Effective mass along ∇x from the ground state's density, in a rhombohedral lattice with space group R3c

In the infinite continuum, H = −∇² + (∇²√ρ)/√ρ has ground state √ρ, where

ρ = 1 − 0.2 C₁ − 0.2 C₂
C₁ = sin(x − 2z) − sin(y + 2z) − sin(x − y + 2z)
C₂ = [sin(2x − y) − sin(x − 2y) − sin(x + y)] sin 3z

The coordinates are the phases of the reciprocal basis vectors, in which ∇² = ∂x² + ∂x∂y + ∂y² + 0.1∂z². For small k along ∇x the lowest band is φ|k|². Bound φ = m/m*, which is also a mean-field condensate's superfluid fraction at this density.

Bounds are rounded outwards (lower ones down, upper ones up). Percentages come from the printed numbers.

For periodic u, the state √ρ exp(iκ(x + u)) has energy κ²J, where J = ⟨ρ|∇(x + u)|²⟩ is a mean over the cell. The best u is exact to order κ², so φ = min J. Subdividing the cell proves 0.39 ≤ ρ ≤ 1.61, so φ ≥ 0.39. By Cauchy–Schwarz, any conserved current also gives a lower bound. A uniform one gives φ ≥ 1/⟨1/ρ⟩ ≥ 0.89. At fixed x, ρ averages to 1, so no u(x) improves on φ ≤ 1.

Any u has a residual r = ∇·ρ∇(x + u), and correcting it would lower J by exactly ⟨r (−∇·ρ∇)⁻¹ r⟩. Replacing ρ there by its extremes puts the minimum between J − R/0.39 and J − R/1.61, where R = ⟨r (−∇²)⁻¹ r⟩. These 32 waves are needed, with −∇²f = tf:

wave | t | mean square
f₁ = cos(x − 2z) | 1.4 | 1/2
f₂ = cos(y + 2z) + cos(x − y + 2z) | 1.4 | 1
f₃ = sin(2x − y + 3z) − sin(x + y + 3z) | 3.9 | 1
f₄ = sin(2x − y − 3z) − sin(x + y − 3z) | 3.9 | 1
f₅ = cos(y − z) − cos(x − y − z) | 1.1 | 1
f₆ = sin(x + 4z) | 2.6 | 1/2
f₇ = sin(y − 4z) + sin(x − y − 4z) | 2.6 | 1
f₈ = sin(2x − y) + sin(x + y) | 3 | 1
f₉ = cos(y + 5z) − cos(x − y + 5z) | 3.5 | 1
f₁₀ = sin 6z | 3.6 | 1/2
f₁₁ = cos(2y + z) − cos(2x − 2y + z) | 4.1 | 1
f₁₂ = sin(2x − 4z) | 5.6 | 1/2
f₁₃ = sin(2y + 4z) + sin(2x − 2y + 4z) | 5.6 | 1
f₁₄ = cos(2y − 5z) − cos(2x − 2y − 5z) | 6.5 | 1
f₁₅ = sin(2x − y + 6z) + sin(x + y + 6z) | 6.6 | 1
f₁₆ = sin(2x − y − 6z) + sin(x + y − 6z) | 6.6 | 1
f₁₇ = cos(x − 2y) sin 6z | 6.6 | 1/4
f₁₈ = cos(3x − y + z) − cos(2x + y + z) | 7.1 | 1
f₁₉ = cos(3x − 2y − z) − cos(x + 2y − z) | 7.1 | 1
f₂₀ = cos(2x − 3y − z) − cos(x − 3y + z) | 7.1 | 1
f₂₁ = sin 3x | 9 | 1/2
f₂₂ = sin 3y + sin(3x − 3y) | 9 | 1
f₂₃ = cos(3x − y − 5z) − cos(2x + y − 5z) | 9.5 | 1
f₂₄ = cos(3x − 2y + 5z) − cos(x + 2y + 5z) | 9.5 | 1
f₂₅ = cos(2x − 3y + 5z) − cos(x − 3y − 5z) | 9.5 | 1
f₂₆ = sin(4x − 2y) + sin(2x + 2y) | 12 | 1
f₂₇ = sin(3x + 6z) | 12.6 | 1/2
f₂₈ = sin(3x − 6z) | 12.6 | 1/2
f₂₉ = sin(3y + 6z) + sin(3x − 3y + 6z) | 12.6 | 1
f₃₀ = sin(3y − 6z) + sin(3x − 3y − 6z) | 12.6 | 1
f₃₁ = sin(4x − 2y + 6z) + sin(2x + 2y + 6z) | 15.6 | 1
f₃₂ = sin(4x − 2y − 6z) + sin(2x + 2y − 6z) | 15.6 | 1

∇x·∇C₁ = f₁ − 0.5 f₂ and ∇x·∇C₂ = 0.75 f₃ − 0.75 f₄. So u = 0 has r = −0.2 f₁ + 0.1 f₂ − 0.15 f₃ + 0.15 f₄ and R = 0.2²×(1/2)/1.4 + 0.1²×1/1.4 + 0.15²×1/3.9 + 0.15²×1/3.9 ≈ 0.032967, giving 0.915 ≤ φ ≤ 0.980. Next vary u in f₁, f₂, f₃ and f₄.

−∇·(C₁∇f₁) = (13/20) f₇ − (3/4) f₈ + (7/5) f₁₂
−∇·(C₂∇f₁) = (7/40) f₅ + (1/8) f₉ − (1/5) f₁₁ + (1/2) f₁₄ − (23/40) f₁₈ + (7/8) f₂₃
−∇·(C₁∇f₂) = −(13/10) f₆ + (13/20) f₇ + (3/4) f₈ − (7/5) f₁₃
−∇·(C₂∇f₂) = −(7/40) f₅ − (1/8) f₉ + (1/5) f₁₁ − (1/2) f₁₄ + (23/40) f₁₉ − (23/40) f₂₀ − (7/8) f₂₄ + (7/8) f₂₅
−∇·(C₁∇f₃) = −(3/2) f₉ + (33/20) f₁₁ − (12/5) f₁₈ + 3 f₂₄
−∇·(C₂∇f₃) = (3/8) f₈ + (9/10) f₁₀ − (33/40) f₁₅ − (33/20) f₁₇ − (9/4) f₂₁ − (9/8) f₂₂ + (3/2) f₂₆ + (63/20) f₂₇ + (63/40) f₂₉ − (39/20) f₃₁
−∇·(C₁∇f₄) = −(9/10) f₅ + (9/4) f₁₄ + (12/5) f₁₉ − 3 f₂₃
−∇·(C₂∇f₄) = −(3/8) f₈ + (9/10) f₁₀ + (33/40) f₁₆ − (33/20) f₁₇ + (9/4) f₂₁ + (9/8) f₂₂ − (3/2) f₂₆ − (63/20) f₂₈ − (63/40) f₃₀ + (39/20) f₃₂

With coefficients c₁, c₂, c₃ and c₄, J = 1 + 0.2 c₁ − 0.2 c₂ + 0.3 c₃ − 0.3 c₄ + 0.7 c₁² + 1.4 c₂² + 3.9 c₃² + 3.9 c₄². Near its minimum, u = −0.14 f₁ + 0.07 f₂ − 0.04 f₃ + 0.04 f₄ has J ≈ 0.96706 and
r = −0.004 f₁ + 0.002 f₂ + 0.006 f₃ − 0.006 f₄ − 0.01455 f₅ − 0.0182 f₆ − 0.0091 f₇ + 0.0255 f₈ + 0.00675 f₉ − 0.0048 f₁₁ − 0.0392 f₁₂ − 0.0196 f₁₃ − 0.003 f₁₄ + 0.0066 f₁₅ + 0.0066 f₁₆ + 0.0353 f₁₈ + 0.02725 f₁₉ − 0.00805 f₂₀ + 0.036 f₂₁ + 0.018 f₂₂ − 0.0485 f₂₃ − 0.03625 f₂₄ + 0.01225 f₂₅ − 0.024 f₂₆ − 0.0252 f₂₇ − 0.0252 f₂₈ − 0.0126 f₂₉ − 0.0126 f₃₀ + 0.0156 f₃₁ + 0.0156 f₃₂.
Then R ≈ 0.00172 (its largest parts being 14% from f₂₃, 13% from f₈ and 11% from f₅), so 0.9626 ≤ φ ≤ 0.9660. The best u has the symmetry of ∇x·∇ρ, and all such waves up to a cutoff give:

symmetrized waves in u | J ≤ | φ ≥ | φ ≤ | width/(1 − φ) | time
23 with t ≤ 3.9 | 0.9665 | 0.9634 | 0.9658 | 6.9% | 1 ms
59 with t ≤ 7.4 | 0.9660 | 0.9641 | 0.9655 | 4.0% | 5 ms
138 with t ≤ 13.4 | 0.96523 | 0.96500 | 0.96518 | 0.52% | 20 ms
314 with t ≤ 24.6 | 0.965136 | 0.965113 | 0.965131 | 0.052% | 33 ms

So 1.036128 ≤ m*/m ≤ 1.036149. Second order in ρ − 1 gives 1 − 0.032967, which is provably too high, by about 5.5% of 1 − φ. Along ∇z, φ lies in [0.9749, 0.9750], so that direction is lighter.

Changing the modulation gives:

ρ | second order | certified φ
1 − 0.1 C₁ − 0.1 C₂ | 0.9918 | [0.9916, 0.9917]
1 − 0.2 C₂ | 0.9885 | [0.9881, 0.9882]
1 − 0.2 C₁ | 0.9786 | [0.9778, 0.9779]